Consistent marginals for the spin-½ Heisenberg bond-alternating chain with a field along z and off-diagonal exchange

Each cell n ∈ ℤ has spins aₙ and bₙ of length ½ (ħ = 1), and

H = Σₙ [aₙ·bₙ + 1.5 bₙ·aₙ₊₁ − 1.5 (aᶻₙ + bᶻₙ) + aᶻₙbˣₙ + aˣₙbᶻₙ].

Bound the ground-state energy per cell, e, by requiring a cluster's density matrix to look translation invariant.

Gaps and percentages come from the printed, rounded numbers, unless stated otherwise.

On the consecutive sites a₁, b₁, a₂, sharing each term equally among its copies gives

K = a₁·b₁ + (3/2) b₁·a₂ − (3/4) (aᶻ₁ + aᶻ₂) − (3/2) bᶻ₁ + aᶻ₁bˣ₁ + aˣ₁bᶻ₁,

whose translates add up to H. The lowest of the 8 levels of K is −1.6666. So e ≥ −1.6666 (bounds are verified and rounded outwards). Averaged over translations, the true state has the same reduced density matrix (marginal) on a₁ and a₂, and minimizing ⟨K⟩ under that condition raises the bound to −1.5936. To see what matters, each row below requires one more operator to have the same mean on all its copies in the cluster. Each was picked for its gain and simplicity, from up to 13 tried at that step.

operator | copies' means in the previous optimal density matrix | e ≥ | part of the full gain so far
aᶻₙ | 0.39, 0.02 | −1.5973 | 95%
aˣₙ | −0.084, −0.043 | −1.5936 | 100%

The multipliers of these conditions add terms that cancel between translates. Rounded, they give the certificate

K′ = a₁·b₁ + 1.5 b₁·a₂ − 0.5 aᶻ₁ − aᶻ₂ − 1.5 bᶻ₁ + aᶻ₁bˣ₁ + aˣ₁bᶻ₁ − 0.25 aˣ₁ + 0.25 aˣ₂.

The lowest of the 8 levels of K′ is −1.59544. So e ≥ −1.5955. The last row's −1.5936 uses the multipliers before rounding, in a separate certificate.

On b₁…a₃, equal shares give −1.633, and equal marginals on b₁a₂ and b₂a₃ give −1.437.

operator | copies' means in the previous optimal density matrix | e ≥ | part of the full gain so far | lost if only this row is dropped (from unrounded values)
aᶻₙ | 0.06, 0.44 | −1.564 | 35% | 63%
bᶻₙ | 0.47, −0.07 | −1.443 | 97% | 63%
aˣₙ | −0.066, 0.009 | −1.442 | 97% | 3%
bˣₙ | 0.16, 0.04 | −1.437 | 100% | 3%

Rounded, the multipliers of these conditions give

K″ = a₂·b₂ + 0.75 b₁·a₂ + 0.75 b₂·a₃ − 1.1 aᶻ₂ − 0.4 aᶻ₃ − 0.4 bᶻ₁ − 1.1 bᶻ₂ + aᶻ₂bˣ₂ + aˣ₂bᶻ₂ − 0.1 aˣ₂ + 0.1 aˣ₃ + 0.1 bˣ₁ − 0.1 bˣ₂.

The lowest of the 16 levels of K″ is −1.4396. So e ≥ −1.440. The last row's −1.437 uses the multipliers before rounding, in a separate certificate.

Matrix-product states of bond dimension χ give e ≤ −1.369 (χ = 2), −1.378 (χ = 4) and −1.379 (χ = 8 to 32). The best product state found has −1.186, so the correlation energy is about 0.193. The table's three lower bounds impose no condition, equal means for the terms of H, and equal marginals. The gap from the third to −1.379 is given relative to the correlation energy.

best cluster tried of each length | states | no condition | terms of H | marginals | gap | time
a₁b₁a₂ | 8 | −1.6666 | −1.5973 | −1.5936 | 111% | 0.01 s
b₁…a₃ | 16 | −1.633 | −1.443 | −1.437 | 30% | 0.01 s
a₁…a₃ | 32 | −1.524 | −1.430 | −1.422 | 22% | 0.02 s
a₁…b₃ | 64 | −1.725 | −1.427 | −1.418 | 20% | 0.05 s
a₁…a₄ | 128 | −1.483 | −1.407 | −1.399 | 10% | 0.3 s
b₁…a₅ | 256 | −1.457 | −1.401 | −1.396 | 8.8% | 5 s

Hence −1.396 ≤ e ≤ −1.379. The lower bound comes from the marginals on b₁…a₅, by a separate certificate that is not printed. On b₁…a₅, operators outside H close 23% of the gap left at −1.401.

uncertified mean | optimum on 3 spins | on 8 | trial state
aₙ·bₙ | −0.463 | −0.303 | −0.274
bₙ·aₙ₊₁ | −0.463 | −0.402 | −0.376
aᶻₙ | 0.221 | 0.142 | 0.257
bᶻₙ | 0.044 | 0.142 | 0.054
aᶻₙbˣₙ + aˣₙbᶻₙ | −0.040 | −0.063 | −0.074
aˣₙ | −0.038 | −0.038 | 0.205

The optimum has entropy under 0.01 bits on a₁b₁a₂ but 0.85 on a₁, a drop that no translation-invariant state can have. On b₁…a₅ the drop is 0.59 bits.

With coefficient g on O = aᶻₙbˣₙ + aˣₙbᶻₙ, equal marginals within a₁…a₄ and freshly optimized trial states with χ ≤ 16 give:

g | e ≥ | e ≤ | product state | gap | ⟨O⟩ at the optimum | in the trial state
0.25 | −1.371 | −1.348 | −1.084 | 8.7% | −0.014 | −0.014
0.5 | −1.377 | −1.354 | −1.107 | 9.3% | −0.028 | −0.030
1 | −1.399 | −1.379 | −1.186 | 10% | −0.063 | −0.074
1.5 | −1.442 | −1.431 | −1.287 | 7.6% | −0.114 | −0.134
2 | −1.5159 | −1.5132 | −1.3983 | 2.3% | −0.186 | −0.195